Temple and Schur bounds for Ni₄ as a cubane

All 4 sites are Ni²⁺ (s = 1). H = Σ J Sᵢ·Sⱼ over 6 bonds (model values, cm⁻¹):
J = 20 on 1–2, 1–3, 2–3, 2–4
J = 18 on 3–4
J = 15 on 1–4
Bound E(S), the lowest energy of total spin S, and find the ground state's spin.

Bounds are rounded outwards (lower ones down, upper ones up), and the squared elements w and the terms of Schur's sum are rounded up. Errors and differences come from the printed numbers.

With S(…) summing spins, H is H₀ = 15 S₁·S₄ + 18 S(1,4)·S₃ + 20 S(1,3,4)·S₂ plus V = 2 S₁·S₃. If S(1,4) and S(1,3,4) have spins a and b, H₀ has Kambe's levels ε = −1.5 a(a+1) − b(b+1) + 10 S(S+1) − 68. Also 2 S₁·S₃ ≥ −2×1×(1 + 1) = −4.

By Weyl, a sector's nth level is at least its nth ε − 4; ρ is this bound for n = 2. Its first Kambe state has ⟨H⟩ = η ≥ E, where each bond of V adds J × projection factors × the dot product of the groups it joins. V's squared elements w to other states follow from 6j symbols, and only nonzero ones are listed. Temple gives E ≥ η − Σw/(ρ − η) if η < ρ. The Schur complement gives E ≥ L if L < ρ and Σ w/(ε − 4 − L) ≤ η − L.

S = 0, 3 multiplets: (a, b) = (2, 1) at ε = −79, (1, 1) at −73, (0, 1) at −70.
  η = −79 + 2×(1/2)×(−3) = −82, and ρ = −77.
  To (1, 1) at −73: w = 2²×5/12 < 1.667
  Temple: E ≥ −82 − 1.667/5 ≥ −82.334.
  Schur: L = −82.314 works, as 1.667/5.314 ≤ 0.3137 ≤ 0.314.

S = 1, 6 multiplets: (a, b) = (2, 2) at ε = −63, (2, 1) at −59, (1, 2) at −57, (1, 1) at −53, …
  η = −63 + 2×(1/2)×(−1) = −64, and ρ = −63.
  To (1, 2) at −57: w = 2²×3/4 = 3
  Temple: E ≥ −64 − 3/1 ≥ −67.000.
  Schur: L = −64.792 works, as 3/3.792 ≤ 0.7912 ≤ 0.792.

Diagonalization certifies −82.2143 ≤ E(0) ≤ −82.2142. Errors from that upper end, relative to η − E ≈ −82 + 82.2142 = 0.2142, with Schur and Ritz keeping the lowest Kambe states exactly:
  Weyl: ≥ −83 (367%)
  Temple: ≥ −82.334 (56%)
  1 state: ≥ −82.314 (47%), ≤ −82 (100%)
  2 states: ≥ −82.2202 (2.8%), ≤ −82.203 (5.2%)
Second-order perturbation theory, −82 − 1.667/6 ≈ −82.278, is too low by 30% of η − E.

For other spins Weyl gives E(2) ≥ −33 from (2, 3), E(3) ≥ 27 from (2, 3), E(4) ≥ 107 from (2, 3). So S = 0 is lowest, by between −64.792 + 82.2142 = 17.4222 and −64 + 82.2143 = 18.2143 cm⁻¹.